C₂¹⁰⁺ at a bond length of 0.6, lowest ³Σu⁺ state: a two-sided bound from Temple's inequality, with a James–Coolidge function

Electrons 1 and 2 move around two fixed nuclei on the z axis: A, of charge 6, at z = −0.3, and B, of charge 6, at z = 0.3. Electron 1's distances from them are a₁ and b₁, electron 2's are a₂ and b₂, u is the distance between the electrons, and ∇ acts on the coordinates of both. E is the lowest level that is unchanged by rotations about the axis and by reflections in planes through it, is odd in z, and is antisymmetric in 1 and 2. In atomic units, without the constant Coulomb energy between A and B,
  H = −∇²/2 + V, with V = −6/a₁ − 6/a₂ − 6/b₁ − 6/b₂ + 1/u.
The task is to bound E from both sides, without a basis set. Proved bounds are rounded outwards at each step, starting from unrounded values, and the window comes from the printed bounds.

Use the prolate spheroidal coordinates λ₁ = (a₁ + b₁)/0.6 and μ₁ = (a₁ − b₁)/0.6, let p₁ = λ₁² − μ₁², and likewise for electron 2, so that V = 1/u − 40λ₁/p₁ − 40λ₂/p₂. The state is a function of λ₁, μ₁, λ₂, μ₂ and u that is antisymmetric in 1 and 2, and odd when μ₁ and μ₂ both change sign. With Δ = ∇²,
  |∇λ₁|² = 100(λ₁² − 1)/(9p₁), |∇μ₁|² = 100(1 − μ₁²)/(9p₁), |∇u|² = 2, Δλ₁ = 200λ₁/(9p₁), Δμ₁ = −200μ₁/(9p₁), Δu = 4/u,
  ∇λ₁·∇u = (λ₁(p₁ − λ₂² − μ₂² + 100u²/9) + 2λ₂μ₁μ₂)/(2up₁),
  ∇μ₁·∇u = −(μ₁(−p₁ − λ₂² − μ₂² + 100u²/9) + 2λ₁λ₂μ₂)/(2up₁),
and likewise with 1 and 2 exchanged. The other products of gradients are 0.

Let E₁ be the next level among states of this form. On these states (H − E)(H − E₁) ≥ 0, as no level lies between. For a trial state with mean ⟨H⟩ < E₁ and variance σ² = ⟨H²⟩ − ⟨H⟩², that gives
  ⟨H⟩ − σ²/(E₁ − ⟨H⟩) ≤ E ≤ ⟨H⟩ (Temple's inequality).
E₁ may be replaced by a proved lower bound that is still above ⟨H⟩, but not by a variational estimate, which is too high. So first bound E₁ from below.

Leaving out the repulsion can only lower each level, and leaves sums of two orbital energies. The two orbitals have opposite angular momenta about the axis, and a larger angular momentum costs more. The lowest such state of this form is 1σg1σu, and every other is at least as high as 1σg2σu, 2σg1σu or 1πu1πg.

To bound the orbital energies from below, let T = (k² − ∇²)/2 for one electron, and let −U be its attraction to the nuclei. By the Birman–Schwinger principle, it has as many levels below −k²/2 as kT⁻¹U has eigenvalues above k. For one nucleus of charge Z, that operator's eigenvalues are Z/n, and its eigenfunctions are the Sturmians of shell n, which are hydrogen-like orbitals that all have the exponent k. Keep the shells n ≤ N on each nucleus, and raise its other eigenvalues to Z/(N + 1). The result is the constant 12/(N + 1) plus an operator of finite rank, whose eigenvalues come from the Sturmians' overlaps, such as (1 + kR) exp(−kR) for two 1s Sturmians a distance R apart. Solving for k, separately for each parity in x, y and z, gives these lower bounds:
  orbital | N = 1 | N = 2 | N = 3
  1σg | −41.26 | −33.79 | −31.53
  2σg | −18.01 | −14.25 | −12.17
  1σu | −39.70 | −30.79 | −27.59
  1πu | −18.01 | −14.12 | −13.34
  2σu | −18.01 | −12.21 | −10.29
  1πg | −18.01 | −10.59 | −8.86
Those for N = 3 were verified in interval arithmetic. They give −41.82 for 1σg2σu, −39.76 for 2σg1σu and −22.20 for 1πu1πg, which proves E₁ ≥ −41.82.

Now take ψ = P exp(−S), with P a polynomial and S = α(λ₁ + λ₂). Then
  Hψ = (WP + ∇S·∇P − ΔP/2) exp(−S), with W = V + ΔS/2 − |∇S|²/2.
If every term of P has a factor 1 + u/2 or u², the term P/u cancels from Hψ, which simplifies the integrals, though a triplet's exact cusp would need 1 + u/4. The variance is the mean square of Hψ/ψ − ⟨H⟩, the deviation of the local energy. The tables of regions show where that is large, but do not steer the search. Each round screens the unused terms in a fixed list of 48, with rough integrals and exponents. It shortlists the three that look best and, at random, up to three that look poorer, optimizes these more accurately, and keeps whichever gives the least σ². From round 4 on, it also keeps the runner-up, not counting near-ties, if that cuts σ² by a further 12% or so. For each state that is kept, P is optimized again after S is rounded. These rounds are only computed, and the last state is then treated rigorously.

Start with S = 2.1(λ₁ + λ₂) and P = (1 + u/2)(μ₁ − μ₂).
Then ⟨H⟩ ≈ −51.0 and σ² ≈ 150. Temple's correction is about 150/9.2 ≈ 16.

Round 1. Of five regions, which may overlap, these have the largest shares of the variance:
  region | probability | share of σ² | mean deviation there
  an electron within 0.05 of a nucleus | 3% | 46% | −30
  μ₁μ₂ > 0.4 | 1% | 6% | 1
  μ₁μ₂ < −0.4 | 33% | 58% | −9
With the parameters that minimize σ² for each shortlisted term:
  term | its coefficient | ⟨H⟩ | σ²
  u²(μ₁³ − μ₂³) | 2.7 | −52.70 | 54.5
  (1 + u/2)(λ₁μ₁³μ₂² − λ₂μ₁²μ₂³) | 1.2 | −53.01 | 54.3
  u²(μ₁²μ₂ − μ₁μ₂²) | −4.8 | −52.91 | 46.4
  (1 + u/2)(λ₁λ₂μ₁ − λ₁λ₂μ₂) | no gain (meaning under about 1%)
  u²(λ₂μ₁²μ₂ − λ₁μ₁μ₂²) | −3.2 | −52.66 | 65.3
Keep u²(μ₁²μ₂ − μ₁μ₂²). Rounded, S = 2.3(λ₁ + λ₂) and P = (1 + u/2)(μ₁ − μ₂) − 5u²(μ₁²μ₂ − μ₁μ₂²).
Then ⟨H⟩ ≈ −52.87 and σ² ≈ 47. Temple's correction is about 47/11 ≈ 4.3.

Round 2. Of five regions, which may overlap, these have the largest shares of the variance:
  region | probability | share of σ² | mean deviation there
  an electron within 0.05 of a nucleus | 5% | 19% | −6
  an electron over 0.5 from both nuclei | 7% | 8% | within ±0.5
  μ₁μ₂ < −0.4 | 61% | 30% | 0.7
With the parameters that minimize σ² for each shortlisted term:
  term | its coefficient | ⟨H⟩ | σ²
  (1 + u/2)(μ₁³ − μ₂³) | 0.28 | −53.11 | 37.2
  u²(μ₁³ − μ₂³) | 1.7 | −53.20 | 29.0
  u²(λ₁μ₁³ − λ₂μ₂³) | 1.5 | −53.18 | 28.8
  (1 + u/2)(λ₁²μ₁³ − λ₂²μ₂³) | 0.32 | −53.28 | 25.2
  (1 + u/2)(λ₂μ₁⁴μ₂ − λ₁μ₁μ₂⁴) | −0.26 | −53.01 | 38.8
  (1 + u/2)(λ₁μ₁ − λ₂μ₂) | 1.0 | −53.16 | 36.5
Keep (1 + u/2)(λ₁²μ₁³ − λ₂²μ₂³). Rounded, S = 2.4(λ₁ + λ₂) and P = (1 + u/2)(μ₁ − μ₂ + 0.3(λ₁²μ₁³ − λ₂²μ₂³)) − 5u²(μ₁²μ₂ − μ₁μ₂²).
Then ⟨H⟩ ≈ −53.29 and σ² ≈ 26. Temple's correction is about 26/11 ≈ 2.4.

Round 3. Of five regions, which may overlap, these have the largest shares of the variance:
  region | probability | share of σ² | mean deviation there
  an electron within 0.05 of a nucleus | 5% | 28% | −4
  μ₁μ₂ > 0.4 | 1% | 19% | 10
  μ₁μ₂ < −0.4 | 58% | 34% | 0.4
With the parameters that minimize σ² for each shortlisted term:
  term | its coefficient | ⟨H⟩ | σ²
  u⁴(μ₁ − μ₂) | no gain
  (1 + u/2)(μ₁²μ₂ − μ₁μ₂²) | −1.0 | −53.41 | 13.3
  (1 + u/2)(μ₁⁴μ₂ − μ₁μ₂⁴) | −0.51 | −53.40 | 14.8
  u²(λ₁μ₁ − λ₂μ₂) | 0.64 | −53.30 | 23.6
  (1 + u/2)(λ₂μ₁²μ₂ − λ₁μ₁μ₂²) | −0.68 | −53.40 | 14.4
Keep (1 + u/2)(μ₁²μ₂ − μ₁μ₂²). Rounded, S = 2.4(λ₁ + λ₂) and P = (1 + u/2)(μ₁ − μ₂ + 0.4(λ₁²μ₁³ − λ₂²μ₂³) − (μ₁²μ₂ − μ₁μ₂²)) − 4u²(μ₁²μ₂ − μ₁μ₂²).
Then ⟨H⟩ ≈ −53.38 and σ² ≈ 14. Temple's correction is about 14/12 ≈ 1.2.

Round 4. Of five regions, which may overlap, these have the largest shares of the variance:
  region | probability | share of σ² | mean deviation there
  an electron within 0.05 of a nucleus | 5% | 14% | −1
  an electron over 0.5 from both nuclei | 6% | 11% | −1.3
  μ₁μ₂ < −0.4 | 60% | 41% | 0.9
With the parameters that minimize σ² for each shortlisted term:
  term | its coefficient | ⟨H⟩ | σ²
  u²(λ₁μ₁²μ₂ − λ₂μ₁μ₂²) | 1.3 | −53.45 | 12.6
  u²(μ₁⁴μ₂ − μ₁μ₂⁴) | −1.8 | −53.46 | 9.08
  (1 + u/2)(μ₁⁴μ₂³ − μ₁³μ₂⁴) | −0.50 | −53.46 | 10.2
  u²(λ₁²μ₁ − λ₂²μ₂) | no gain
  (1 + u/2)(λ₂μ₁⁴μ₂ − λ₁μ₁μ₂⁴) | −0.25 | −53.46 | 10.2
Keep u²(μ₁⁴μ₂ − μ₁μ₂⁴). Rounded, S = 2.3(λ₁ + λ₂) and P = (1 + u/2)(μ₁ − μ₂ + 0.3(λ₁²μ₁³ − λ₂²μ₂³) − 1.1(μ₁²μ₂ − μ₁μ₂²)) − u²(μ₁²μ₂ − μ₁μ₂²) − 2u²(μ₁⁴μ₂ − μ₁μ₂⁴).
Then ⟨H⟩ ≈ −53.47 and σ² ≈ 9.3. Temple's correction is about 9.3/12 ≈ 0.78.

Round 5. Of five regions, which may overlap, these have the largest shares of the variance:
  region | probability | share of σ² | mean deviation there
  an electron within 0.05 of a nucleus | 5% | 19% | −1
  an electron over 0.5 from both nuclei | 7% | 12% | −0.4
  μ₁μ₂ < −0.4 | 58% | 28% | 0.3
With the parameters that minimize σ² for each shortlisted term:
  term | its coefficient | ⟨H⟩ | σ²
  (1 + u/2)(λ₂²μ₁²μ₂ − λ₁²μ₁μ₂²) | −0.093 | −53.47 | 8.73
  (1 + u/2)(μ₁⁴μ₂ − μ₁μ₂⁴) | no gain
  (1 + u/2)(μ₁³ − μ₂³) | 0.28 | −53.50 | 6.36
  (1 + u/2)(λ₁μ₁³ − λ₂μ₂³) | 0.49 | −53.51 | 5.84
  (1 + u/2)(λ₂μ₁³ − λ₁μ₂³) | 0.14 | −53.49 | 7.12
Keep (1 + u/2)(λ₁μ₁³ − λ₂μ₂³). Rounded, S = 2.2(λ₁ + λ₂) and P = (1 + u/2)(μ₁ − μ₂ + 0.04(λ₁²μ₁³ − λ₂²μ₂³) − 1.4(μ₁²μ₂ − μ₁μ₂²) + 0.5(λ₁μ₁³ − λ₂μ₂³)) − 0.2u²(μ₁²μ₂ − μ₁μ₂²) − 2u²(μ₁⁴μ₂ − μ₁μ₂⁴).
Then ⟨H⟩ ≈ −53.51 and σ² ≈ 5.9. Temple's correction is about 5.9/12 ≈ 0.49.

Round 6. With the parameters that minimize σ² for each shortlisted term:
  term | its coefficient | ⟨H⟩ | σ²
  (1 + u/2)(λ₁²μ₁ − λ₂²μ₂) | 0.21 | −53.55 | 3.78
  (1 + u/2)(λ₁μ₁ − λ₂μ₂) | 0.65 | −53.55 | 3.99
  u³(μ₁ − μ₂) | −0.26 | −53.51 | 5.73
  u²(μ₁ − μ₂) | −0.23 | −53.51 | 5.74
  (1 + u/2)(μ₁⁴μ₂³ − μ₁³μ₂⁴) | −0.52 | −53.53 | 4.02
Keep (1 + u/2)(λ₁²μ₁ − λ₂²μ₂). Rounded, S = 2.23(λ₁ + λ₂) and P = (1 + u/2)(μ₁ − μ₂ − 0.3(λ₁²μ₁³ − λ₂²μ₂³) − 1.8(μ₁²μ₂ − μ₁μ₂²) + 0.95(λ₁μ₁³ − λ₂μ₂³) + 0.2(λ₁²μ₁ − λ₂²μ₂)) − 0.3u²(μ₁²μ₂ − μ₁μ₂²) − 2.5u²(μ₁⁴μ₂ − μ₁μ₂⁴).
Then ⟨H⟩ ≈ −53.55 and σ² ≈ 3.9. Temple's correction is about 3.9/12 ≈ 0.33.

Round 7. Of five regions, which may overlap, these have the largest shares of the variance:
  region | probability | share of σ² | mean deviation there
  an electron within 0.05 of a nucleus | 5% | 15% | within ±0.05
  μ₁μ₂ > 0.4 | under 0.5% | 19% | −8
  μ₁μ₂ < −0.4 | 57% | 33% | 0.1
With the parameters that minimize σ² for each shortlisted term:
  term | its coefficient | ⟨H⟩ | σ²
  (1 + u/2)(λ₁²μ₁²μ₂ − λ₂²μ₁μ₂²) | 0.17 | −53.57 | 3.19
  u²(λ₂μ₁³ − λ₁μ₂³) | no gain
  (1 + u/2)(λ₁μ₁³μ₂² − λ₂μ₁²μ₂³) | 0.56 | −53.58 | 2.64
  (1 + u/2)(λ₂μ₁ − λ₁μ₂) | no gain
  (1 + u/2)(μ₁⁴μ₂³ − μ₁³μ₂⁴) | −0.47 | −53.56 | 2.87
The table's best two together give σ² ≈ 2.28.
Keep (1 + u/2)(λ₁μ₁³μ₂² − λ₂μ₁²μ₂³) and (1 + u/2)(μ₁⁴μ₂³ − μ₁³μ₂⁴). Rounded, S = 2.14(λ₁ + λ₂) and P = (1 + u/2)(μ₁ − μ₂ − 0.26(λ₁²μ₁³ − λ₂²μ₂³) − 1.7(μ₁²μ₂ − μ₁μ₂²) + 0.9(λ₁μ₁³ − λ₂μ₂³) + 0.13(λ₁²μ₁ − λ₂²μ₂) + 0.4(λ₁μ₁³μ₂² − λ₂μ₁²μ₂³) − 0.3(μ₁⁴μ₂³ − μ₁³μ₂⁴)) + u²(μ₁²μ₂ − μ₁μ₂²) − 1.6u²(μ₁⁴μ₂ − μ₁μ₂⁴).
Then ⟨H⟩ ≈ −53.58 and σ² ≈ 2.3. Temple's correction is about 2.3/12 ≈ 0.19.

Round 8. With the parameters that minimize σ² for each shortlisted term:
  term | its coefficient | ⟨H⟩ | σ²
  u²(λ₂μ₁³ − λ₁μ₂³) | no gain
  (1 + u/2)(μ₁⁴μ₂ − μ₁μ₂⁴) | −0.35 | −53.58 | 1.60
  (1 + u/2)(λ₂μ₁ − λ₁μ₂) | −0.067 | −53.58 | 2.24
  (1 + u/2)(λ₂μ₁⁴μ₂ − λ₁μ₁μ₂⁴) | −0.22 | −53.59 | 1.54
  (1 + u/2)(λ₂μ₁²μ₂ − λ₁μ₁μ₂²) | −0.44 | −53.59 | 1.60
Keep (1 + u/2)(λ₂μ₁⁴μ₂ − λ₁μ₁μ₂⁴). Rounded, S = 2.15(λ₁ + λ₂) and P = (1 + u/2)(μ₁ − μ₂ − 0.28(λ₁²μ₁³ − λ₂²μ₂³) − 1.4(μ₁²μ₂ − μ₁μ₂²) + 0.9(λ₁μ₁³ − λ₂μ₂³) + 0.13(λ₁²μ₁ − λ₂²μ₂) + 0.6(λ₁μ₁³μ₂² − λ₂μ₁²μ₂³) − 0.2(μ₁⁴μ₂³ − μ₁³μ₂⁴) − 0.22(λ₂μ₁⁴μ₂ − λ₁μ₁μ₂⁴)) + 0.8u²(μ₁²μ₂ − μ₁μ₂²) − 0.7u²(μ₁⁴μ₂ − μ₁μ₂⁴).
Then ⟨H⟩ ≈ −53.59 and σ² ≈ 1.6. Temple's correction is about 1.6/12 ≈ 0.13.

Round 9. Of five regions, which may overlap, these have the largest shares of the variance:
  region | probability | share of σ² | mean deviation there
  an electron within 0.05 of a nucleus | 5% | 16% | −0.2
  an electron over 0.5 from both nuclei | 7% | 16% | 0.4
  μ₁μ₂ < −0.4 | 56% | 27% | 0.1
With the parameters that minimize σ² for each shortlisted term:
  term | its coefficient | ⟨H⟩ | σ²
  (1 + u/2)(μ₁³μ₂² − μ₁²μ₂³) | 0.14 | −53.59 | 1.52
  (1 + u/2)(λ₁λ₂μ₁ − λ₁λ₂μ₂) | 0.040 | −53.59 | 1.51
  (1 + u/2)(λ₁λ₂μ₁²μ₂ − λ₁λ₂μ₁μ₂²) | −0.19 | −53.59 | 1.36
  u²(μ₁ − μ₂) | −0.49 | −53.59 | 1.24
  (1 + u/2)(λ₁λ₂μ₁³ − λ₁λ₂μ₂³) | no gain
  u²(λ₁μ₁ − λ₂μ₂) | −0.19 | −53.59 | 1.40
Keep u²(μ₁ − μ₂). Rounded, S = 2.13(λ₁ + λ₂) and P = (1 + u/2)(μ₁ − μ₂ − 0.3(λ₁²μ₁³ − λ₂²μ₂³) − 1.5(μ₁²μ₂ − μ₁μ₂²) + 0.95(λ₁μ₁³ − λ₂μ₂³) + 0.15(λ₁²μ₁ − λ₂²μ₂) + 0.4(λ₁μ₁³μ₂² − λ₂μ₁²μ₂³) − 0.3(μ₁⁴μ₂³ − μ₁³μ₂⁴) − 0.2(λ₂μ₁⁴μ₂ − λ₁μ₁μ₂⁴)) + 0.3u²(μ₁²μ₂ − μ₁μ₂²) − 0.6u²(μ₁⁴μ₂ − μ₁μ₂⁴) − 0.5u²(μ₁ − μ₂).
Then ⟨H⟩ ≈ −53.59 and σ² ≈ 1.3. Temple's correction is about 1.3/12 ≈ 0.11.

Round 10. With the parameters that minimize σ² for each shortlisted term:
  term | its coefficient | ⟨H⟩ | σ²
  u²(μ₁³μ₂² − μ₁²μ₂³) | −0.89 | −53.597 | 1.10
  u²(λ₁μ₁²μ₂ − λ₂μ₁μ₂²) | no gain
  (1 + u/2)(λ₁λ₂μ₁²μ₂ − λ₁λ₂μ₁μ₂²) | −0.16 | −53.595 | 1.11
  (1 + u/2)(λ₁λ₂μ₁ − λ₁λ₂μ₂) | 0.096 | −53.596 | 1.13
  u⁴(μ₁ − μ₂) | no gain
  (1 + u/2)(μ₁³ − μ₂³) | 0.24 | −53.596 | 1.06
The table's best two together give σ² ≈ 0.899.
Keep (1 + u/2)(μ₁³ − μ₂³) and u²(μ₁³μ₂² − μ₁²μ₂³). Rounded, S = 2.1(λ₁ + λ₂) and P = (1 + u/2)(μ₁ − μ₂ − 0.19(λ₁²μ₁³ − λ₂²μ₂³) − 1.5(μ₁²μ₂ − μ₁μ₂²) + 0.6(λ₁μ₁³ − λ₂μ₂³) + 0.15(λ₁²μ₁ − λ₂²μ₂) + 0.5(λ₁μ₁³μ₂² − λ₂μ₁²μ₂³) − 0.41(μ₁⁴μ₂³ − μ₁³μ₂⁴) − 0.2(λ₂μ₁⁴μ₂ − λ₁μ₁μ₂⁴) + 0.24(μ₁³ − μ₂³)) + 0.2u²(μ₁²μ₂ − μ₁μ₂²) − 0.8u²(μ₁⁴μ₂ − μ₁μ₂⁴) − 0.6u²(μ₁ − μ₂) − 0.9u²(μ₁³μ₂² − μ₁²μ₂³).
Then ⟨H⟩ ≈ −53.598 and σ² ≈ 0.93. Temple's correction is about 0.93/12 ≈ 0.078.

Round 11. Of five regions, which may overlap, these have the largest shares of the variance:
  region | probability | share of σ² | mean deviation there
  an electron within 0.05 of a nucleus | 5% | 19% | 0.1
  an electron over 0.5 from both nuclei | 7% | 21% | 0.5
  μ₁μ₂ < −0.4 | 56% | 26% | 0.1
With the parameters that minimize σ² for each shortlisted term:
  term | its coefficient | ⟨H⟩ | σ²
  (1 + u/2)(λ₁³μ₁ − λ₂³μ₂) | −0.040 | −53.601 | 0.808
  u⁴(μ₁ − μ₂) | no gain
  (1 + u/2)(λ₂μ₁²μ₂ − λ₁μ₁μ₂²) | −0.22 | −53.599 | 0.798
  (1 + u/2)(λ₁μ₁ − λ₂μ₂) | 0.84 | −53.602 | 0.720
  u²(λ₂²μ₁ − λ₁²μ₂) | no gain
Keep (1 + u/2)(λ₁μ₁ − λ₂μ₂). Rounded, S = 2.1(λ₁ + λ₂) and P = (1 + u/2)(μ₁ − μ₂ + 0.04(λ₁²μ₁³ − λ₂²μ₂³) − 2.3(μ₁²μ₂ − μ₁μ₂²) − 0.01(λ₁μ₁³ − λ₂μ₂³) − 0.06(λ₁²μ₁ − λ₂²μ₂) + 0.9(λ₁μ₁³μ₂² − λ₂μ₁²μ₂³) − 0.6(μ₁⁴μ₂³ − μ₁³μ₂⁴) − 0.3(λ₂μ₁⁴μ₂ − λ₁μ₁μ₂⁴) + μ₁³ − μ₂³ + 0.86(λ₁μ₁ − λ₂μ₂)) + 0.3u²(μ₁²μ₂ − μ₁μ₂²) − 1.2u²(μ₁⁴μ₂ − μ₁μ₂⁴) − 0.94u²(μ₁ − μ₂) − 1.4u²(μ₁³μ₂² − μ₁²μ₂³).
Then ⟨H⟩ ≈ −53.601 and σ² ≈ 0.75. Temple's correction is about 0.75/12 ≈ 0.063.

Round 12. With the parameters that minimize σ² for each shortlisted term:
  term | its coefficient | ⟨H⟩ | σ²
  (1 + u/2)(λ₁³μ₁ − λ₂³μ₂) | no gain
  (1 + u/2)(λ₂μ₁³ − λ₁μ₂³) | no gain
  (1 + u/2)(λ₁λ₂μ₁²μ₂ − λ₁λ₂μ₁μ₂²) | −0.15 | −53.602 | 0.675
  (1 + u/2)(λ₂μ₁²μ₂ − λ₁μ₁μ₂²) | −0.26 | −53.603 | 0.659
  u²(λ₂²μ₁ − λ₁²μ₂) | 0.032 | −53.601 | 0.708
  (1 + u/2)(λ₁²μ₁²μ₂ − λ₂²μ₁μ₂²) | 0.075 | −53.603 | 0.680
Keep (1 + u/2)(λ₂μ₁²μ₂ − λ₁μ₁μ₂²). Rounded, S = 2.1(λ₁ + λ₂) and P = (1 + u/2)(μ₁ − μ₂ + 0.03(λ₁²μ₁³ − λ₂²μ₂³) − 2(μ₁²μ₂ − μ₁μ₂²) + 0.04(λ₁μ₁³ − λ₂μ₂³) − 0.04(λ₁²μ₁ − λ₂²μ₂) + 0.7(λ₁μ₁³μ₂² − λ₂μ₁²μ₂³) − 0.7(μ₁⁴μ₂³ − μ₁³μ₂⁴) − 0.21(λ₂μ₁⁴μ₂ − λ₁μ₁μ₂⁴) + 0.92(μ₁³ − μ₂³) + 0.71(λ₁μ₁ − λ₂μ₂) − 0.25(λ₂μ₁²μ₂ − λ₁μ₁μ₂²)) + 0.6u²(μ₁²μ₂ − μ₁μ₂²) − 1.3u²(μ₁⁴μ₂ − μ₁μ₂⁴) − 0.9u²(μ₁ − μ₂) − 1.4u²(μ₁³μ₂² − μ₁²μ₂³).
Then ⟨H⟩ ≈ −53.603 and σ² ≈ 0.68. Temple's correction is about 0.68/12 ≈ 0.057.
One more round still finds a gain, but only 12 rounds were planned, so stop here.

For the last state kept, Neumann's expansion of 1/u reduces the integrals to one dimension, where they were enclosed in interval arithmetic. One term of (Hψ)² has a factor 1/u², which that expansion can't treat. It is the square of a vector's component along the line between the electrons, and where they are close it was bounded by the whole vector's square, which adds a little to the variance. The result is ⟨H⟩ ≈ −53.60334 and σ² ≤ 0.687. Temple's correction is at most 0.687/11.7 ≤ 0.0588, which proves −53.6622 ≤ E ≤ −53.6033, a window of 0.059.